Casimir bounds for Fe₁₁Ni as an elongated pentagonal bipyramid

Sites 1…10, 12 are Fe³⁺ (s = 5/2); site 11 is Ni²⁺ (s = 1). H = Σ J Sᵢ·Sⱼ over 25 bonds (model values, cm⁻¹):
J = 20 on 1–11, 2–11, 3–11, 4–11, 5–11
J = 10 on the path 1–2–…–5, the path 6–7–…–10, 1–5, 1–6, 2–7, 3–8, 4–9, 5–10, 6–10, 6–12, 7–12, 8–12, 9–12, 10–12
Bound E₀, the lowest of its 1.1×10⁹ energies, by splitting H into solvable pieces.

Bounds, including those in the coupled state's steps, are rounded outwards (lower ones down, upper ones up). Gaps, the slack and its shares come from the printed numbers.

If H is a sum of pieces, E₀ is at least the sum of their lowest eigenvalues. S(A) sums the spins on the sites A, so S(A)² = Σ s(s+1) + 2Σ Sᵢ·Sⱼ. Two such spins of sizes a and b, coupled to c (written a ⊗ b → c), have S(A)·S(B) = [c(c+1) − a(a+1) − b(b+1)]/2. Images are under the 10 symmetries generated by (2 5)(3 4)(7 10)(8 9) and (1 2 3 4 5)(6 7 8 9 10).

Minimizing each bond, E₀ ≥ −20×10×(5/2)×(5/2 + 1) − 5×20×1×(5/2 + 1) = −2100. That would need S₁₂·S(6…10) = −5×8.75 = −43.75, below its minimum −33.75.

A star is a site with some of its neighbours. A linear program shares the couplings among stars:
  15 S₁₁·S(1…5) ≥ −15×1×(25/2 + 1) = −202.5
  5 S₁₂·S(6…10) ≥ −5×(5/2)×(25/2 + 1) = −168.75
  5 S₁·S(2,5,6,11) ≥ −5×(5/2)×(17/2 + 1) = −118.75; likewise S₂·S(1,3,7,11), S₃·S(2,4,8,11), S₄·S(3,5,9,11) and S₅·S(1,4,10,11)
  5 S₆·S(1,7,10,12) ≥ −5×(5/2)×(10 + 1) = −137.5; likewise S₇·S(2,6,8,12), S₈·S(3,7,9,12), S₉·S(4,8,10,12) and S₁₀·S(5,6,9,12)
Pairs in several pieces get their full J: 2×5 = 10 on 1–2, 1–6, 6–7, 6–12; 15 + 5 = 20 on 1–11 (and pairs equivalent by symmetry). So E₀ ≥ −202.5 − 168.75 − 5×118.75 − 5×137.5 = −1652.5. No weights do better: ⟨Sᵢ·Sⱼ⟩ = −7.4 on 1–2; −6.25 on 1–6; −2.7 on 1–11; −7.25 on 6–7; −6.75 on 6–12 (and images) obeys all such inequalities at this energy. But it makes S(6,7,12)² = 26.25 + 2×(−7.25 − 2×6.75) = −15.25, below its minimum 0.75.

Adding triangles:
  2.5 S₆·S(1,7,10) ≥ −2.5×(5/2)×(15/2 + 1) = −53.125; likewise S₇·S(2,6,8), S₈·S(3,7,9), S₉·S(4,8,10) and S₁₀·S(5,6,9)
  5 S(1,2,11)² ≥ 0; likewise S(1,5,11)², S(2,3,11)², S(3,4,11)² and S(4,5,11)²
  2.5 S(6,7,12)² ≥ 2.5×(1/2)×(3/2) = 1.875; likewise S(6,10,12)², S(7,8,12)², S(8,9,12)² and S(9,10,12)²
  7.5 S₁·S₆ ≥ −7.5×(5/2)×(5/2 + 1) = −65.625; likewise S₂·S₇, S₃·S₈, S₄·S₉ and S₅·S₁₀
Pairs in several pieces get their full J: 7.5 + 2.5 = 10 on 1–6; 2×10 = 20 on 1–11; 5 + 2×2.5 = 10 on 6–7; 2×5 = 10 on 6–12 (and pairs equivalent by symmetry). Subtract the squares' s(s+1) terms, 87.5×8.75 + 25×2 = 815.625. So E₀ ≥ −5×53.125 + 5×1.875 − 5×65.625 − 815.625 = −1400. Bicliques such as S(1,3)·S(2,11) gain nothing.

S(A)², S(B)² and S(A)·S(B) commute, so mixed pieces are solvable too, bonded or not:
  −0.5 S(1,6)·S(2,3,7,8) + 0.225 S(1,6)² + 0.35 S(2,3,7,8)² is least at 0 ⊗ 0 → 0: −0.5×0 + 0.225×0 + 0.35×0 = 0 [10 images]
  −0.5 S₆·S(2,5,7,8,11) + 0.15 S(2,5,7,8,11)² is least at 5/2 ⊗ 4 → 13/2: −0.5×10 + 0.15×20 = −2 [10 images]
  12.9 S₁₁·S(1…5) + 2.4 S(1…5)² is least at 1 ⊗ 5/2 → 3/2: 12.9×(−3.5) + 2.4×8.75 = −24.15
  5.5 S₆·S(1,7,10,12) + S(1,7,10,12)² is least at 5/2 ⊗ 6 → 7/2: 5.5×(−17.5) + 42 = −54.25 [5 images]
  −0.5 S₆·S(2,5,7,11) + 0.2 S(2,5,7,11)² is least at 5/2 ⊗ 5/2 → 5: −0.5×6.25 + 0.2×8.75 = −1.375 [10 images]
  −0.65 S(6,12)·S(1,2,5) + 0.25 S(6,12)² + 0.3 S(1,2,5)² is least at 0 ⊗ 1/2 → 1/2: −0.65×0 + 0.25×0 + 0.3×0.75 = 0.225 [5 images]
  −2.9 S₁·S(3,4,11) + 1.8 S(3,4,11)² is least at 5/2 ⊗ 2 → 9/2: −2.9×5 + 1.8×6 = −3.7 [5 images]
  0.05 S₁·S₆ ≥ −0.05×(5/2)×(5/2 + 1) = −0.4375; likewise S₂·S₇, S₃·S₈, S₄·S₉ and S₅·S₁₀
  −0.05 S₁·S₇ ≥ −0.05×(5/2)×(5/2) = −0.3125; likewise S₁·S₁₀, S₂·S₆, S₂·S₈, S₃·S₇, S₃·S₉, S₄·S₈, S₄·S₁₀, S₅·S₆ and S₅·S₉
  −0.05 S₁·S₁₂ ≥ −0.05×(5/2)×(5/2) = −0.3125; likewise S₂·S₁₂, S₃·S₁₂, S₄·S₁₂ and S₅·S₁₂
Pairs in several pieces get their full J: 4.8 + 3.6 + 2×0.7 + 2×0.6 − 2×0.5 = 10 on 1–2; 4.8 + 0.6 + 2×0.4 + 2×0.3 − 2×0.5 − 2×2.9 = 0 on 1–3; 5.5 + 4×0.7 + 2×0.45 + 2×0.4 + 2×0.3 + 0.05 − 0.65 = 10 on 1–6; 2 + 2×0.7 + 0.3 − 0.05 − 6×0.5 − 0.65 = 0 on 1–7; 0.4 + 2×0.3 − 2×0.5 = 0 on 1–8; 12.9 + 2×3.6 + 4×0.4 + 4×0.3 − 2.9 = 20 on 1–11; 2 − 0.05 − 3×0.65 = 0 on 1–12; 2×5.5 + 2×0.7 + 2×0.3 − 6×0.5 = 10 on 6–7; 2 − 4×0.5 = 0 on 6–8; 2×0.4 + 4×0.3 − 4×0.5 = 0 on 6–11; 5.5 + 2×2 + 0.5 = 10 on 6–12 (and pairs equivalent by symmetry). Subtract the squares' s(s+1) terms, 87.5×8.75 + 12.5×2 = 790.625. So E₀ ≥ −10×2 − 24.15 − 5×54.25 − 10×1.375 + 5×0.225 − 5×3.7 − 5×0.4375 − 10×0.3125 − 5×0.3125 − 790.625 = −1144.025.

Any state's mean energy bounds E₀ from above. A collinear state with 3, 5, 6, 7, 9, 11 down frustrates 1–2, 3–11, 5–11, 6–7, 8–12, 10–12 and gives −16×62.5 − 3×50 + 2×50 + 4×62.5 = −800. In a coupled state Sᵢ acts as gᵢS(A) (projection theorem), with g = 1 at first. Joining A to B adds the energy K times the product S(A)·S(B), where K = Σ J gᵢgⱼ over the bonds between them:
  Align S(1,3) to 5: g = 1/2.
  Align S(4,10) to 5: g = 1/2.
  Align S(5,9) to 5: g = 1/2.
  Align S(6,8) to 5: g = 1/2.
  S(1,3) with S₁₁, 5 ⊗ 1 → 4: product (20 − 30 − 2)/2 = −6, K = 2×20×(1/2) = 20, energy −120; g scales by (30 − 6)/20 = 6/5 and −1/5.
  S(1,3,11) with S₇, 4 ⊗ 5/2 → 13/2: product (48.75 − 20 − 8.75)/2 = 10, K = 0, energy 0; g scales by (20 + 10)/48.75 = 8/13 and 5/13.
  S(1,3,7,11) with S₂, 13/2 ⊗ 5/2 → 4: product (20 − 48.75 − 8.75)/2 = −18.75, K = 2×10×(24/65) + 10×(5/13) + 20×(−8/65) = 114/13, energy −4275/26; g scales by (48.75 − 18.75)/20 = 3/2 and −1/2.
  S(1,2,3,7,11) with S₁₂, 4 ⊗ 5/2 → 13/2: product (48.75 − 20 − 8.75)/2 = 10, K = 10×(15/26) = 75/13, energy 750/13; g scales by (20 + 10)/48.75 = 8/13 and 5/13.
  S(4,10) with S(5,9), 5 ⊗ 5 → 0: product (0 − 30 − 30)/2 = −30, K = 4×10×(1/2)×(1/2) = 10, energy −300.
  S(1,2,3,7,11,12) with S(6,8), 13/2 ⊗ 5 → 3/2: product (3.75 − 48.75 − 30)/2 = −37.5, K = 2×10×(288/845)×(1/2) + 2×10×(60/169)×(1/2) + 2×10×(5/13)×(1/2) = 1826/169, energy < −405.17.
So E₀ ≤ −120 − 4275/26 + 750/13 − 300 − 405.17 < −931.9, with S = 3/2 carried by S(1,2,3,6,7,8,11,12).

method | certified E₀ | relative gap to −1012.9
25 bonds | ≥ −2100.0 | 107%
+ 162 stars | ≥ −1652.5 | 63%
+ 10 triangles | ≥ −1400.0 | 38%
+ 15 bicliques | ≥ −1400.0 | 38%
66 pieces as above | ≥ −1144.1 | 13%
best mixed pieces found on pairs, ≤ 6 connected sites, stars or bicliques (0.2 s) | ≥ −1126.4 | 11%
SDP, ⟨O†O⟩ ≥ 0 for O linear in the spins (12 moments, <0.1 s) | ≥ −1261.2 | 25%
SDP, O quadratic (275 moments, 0.3 s) | ≥ −1050.3 | 3.7%
collinear | ≤ −800.0 | 21%
coupled | ≤ −931.9 | 8.0%
matrix-product state (80 multiplets kept, S = 1/2, 4 s) | ≤ −1012.9 | 0

Uncertified ⟨Sᵢ·Sⱼ⟩, averaged over images, in the matrix-product state (coupled state in brackets): −5.20 (−4.27) on 1–2, −6.77 (−7.00) on 1–6, −0.72 (−0.74) on 1–11, −4.67 (−4.16) on 6–7, −2.19 (−1.73) on 6–12. The last split's slack, −1012.9 + 1144.025 = 131.125, divides among its pieces by how far their means in that state (from unrounded correlations) exceed their minima:
piece | mean | minimum | share with images
−0.5 S(1,6)·S(2,3,7,8) + 0.225 S(1,6)² + 0.35 S(2,3,7,8)² | 3.4 | 0 | 26%
−2.9 S₁·S(3,4,11) + 1.8 S(3,4,11)² | 1.4 | −3.7 | 19%
−0.5 S₆·S(2,5,7,11) + 0.2 S(2,5,7,11)² | 0.4 | −1.375 | 14%
5.5 S₆·S(1,7,10,12) + S(1,7,10,12)² | −50.8 | −54.25 | 13%
−0.5 S₆·S(2,5,7,8,11) + 0.15 S(2,5,7,8,11)² | −0.6 | −2 | 11%
−0.65 S(6,12)·S(1,2,5) + 0.25 S(6,12)² + 0.3 S(1,2,5)² | 2.8 | 0.225 | 10%
12.9 S₁₁·S(1…5) + 2.4 S(1…5)² | −17.0 | −24.15 | 5%
−0.05 S₁·S₁₂ | −0.06 | −0.3125 | 1%
−0.05 S₁·S₇ | −0.21 | −0.3125 | 1%
0.05 S₁·S₆ | −0.34 | −0.4375 | <0.5%